The best order of 6 unequal ions in a linear harmonic trap

6 classical particles move on the x axis: 4 of kind A (charge q = 1, trap energy 0.5x² + 0.1x) and 2 of kind B (charge q = 3, trap energy 1.5x² − 0.3x). A pair at distance r adds qq′/r. Find the order in the ground state, and enclose its energy E₀.

Bounds, including the cost of other orders, are rounded outwards (lower ones down, upper ones up), and the closest rival's energy down and its slack up. Percentages come from the printed bounds.

In a fixed order each pair energy is convex in x′ − x, so it lies above its tangent at trial positions, a constant force qq′/r². The particles then decouple. With G the net force on one from the others and the linear term, minimizing kx²/2 − Gx, where k = q, gives E ≥ E_trial − Σ (kx − G)²/(2k) for that whole order. Take AAAABB at −2.75, −1.95, −1.26, −0.6, 0.39, 1.86. For each later particle, a row gives the distance, the pair energy and the force on that particle.
A₁ | 0.8, 1.25, 1.5625 | 1.49, 0.67114, 0.4504 | 2.15, 0.46512, 0.2163 | 3.14, 0.95541, 0.3043 | 4.61, 0.65076, 0.1412
A₂ | 0.69, 1.44928, 2.1004 | 1.35, 0.74074, 0.5487 | 2.34, 1.28205, 0.5479 | 3.81, 0.7874, 0.2067
A₃ | 0.66, 1.51515, 2.2957 | 1.65, 1.81818, 1.1019 | 3.12, 0.96154, 0.3082
A₄ | 0.99, 3.0303, 3.0609 | 2.46, 1.21951, 0.4957
B₅ | 1.47, 6.12245, 4.1649
particle | G | kx | slack
A₁ | −2.7747 | −2.75 | 0.00031
A₂ | −1.9412 | −1.95 | 3.9×10⁻⁵
A₃ | −1.255 | −1.26 | 1.3×10⁻⁵
A₄ | −0.5959 | −0.6 | 8.4×10⁻⁶
B₅ | 1.1501 | 1.17 | 6.6×10⁻⁵
B₆ | 5.6167 | 5.58 | 0.00022
The rows' pair energies sum to 3.99243 + 4.25947 + 4.29487 + 4.24981 + 6.12245, and the trap adds 10.74285. The minimum for AAAABB is therefore in [33.66122, 33.66189].

trial for AAAABB | lower | upper | gap/E₀
equal spacing 0.9 from −2.95, matched to the equilibrium | 10 | 37 | 80%
equilibrium rounded to 0.1 | 33.57 | 33.68 | 0.33%
equilibrium rounded to 0.01 | 33.66122 | 33.66189 | 0.0020%
equilibrium rounded to 0.001 | 33.66163 | 33.66177 | 0.00042%

The closest rival, AAABBA, taken at −2.7, −1.88, −1.16, −0.13, 1.28, 2.5, has the unbalanced forces 0.011, 0.006, 0.004, −0.009, −0.035, 0.013, so it can't go below its energy less its slack, 33.6850 − 0.0004 = 33.6846. Certifying all 15 orders at their equilibria, in interval arithmetic, took 0.02 s.
rank | order | spacings | E, at least
1 | AAAABB | 0.80, 0.69, 0.66, 0.99, 1.47 | 33.66176
2 | AAABBA | 0.82, 0.72, 1.03, 1.41, 1.22 | 33.6850
3 | AAABAB | 0.82, 0.71, 1.02, 0.99, 1.07 | 33.834
4 | AABABA | 0.85, 1.10, 0.98, 1.02, 1.21 | 34.026
5 | AABBAA | 0.85, 1.11, 1.38, 1.05, 0.82 | 34.133
6 | AABAAB | 0.84, 1.09, 0.95, 0.65, 1.04 | 34.265
7 | ABAABA | 1.27, 0.96, 0.64, 0.99, 1.21 | 34.66
8 | ABABAA | 1.28, 0.99, 1.00, 1.04, 0.82 | 34.68
9 | ABAAAB | 1.26, 0.94, 0.62, 0.63, 1.03 | 34.93
10 | ABBAAA | 1.29, 1.39, 0.97, 0.69, 0.80 | 34.97
11 | BAABAA | 1.00, 0.65, 0.97, 1.04, 0.82 | 35.62
12 | BAAABA | 0.98, 0.63, 0.62, 0.98, 1.20 | 35.63
13 | BABAAA | 1.03, 1.00, 0.96, 0.69, 0.79 | 35.82
14 | BAAAAB | 0.97, 0.62, 0.60, 0.62, 1.02 | 35.92
15 | BBAAAA | 1.44, 0.93, 0.64, 0.67, 0.79 | 36.26
The first equilibrium's energy is at most 33.66177. So 33.66176 ≤ E₀ ≤ 33.66177, and the ground state is AAAABB. Any other order costs at least 0.023 more, about 0.068% of E₀.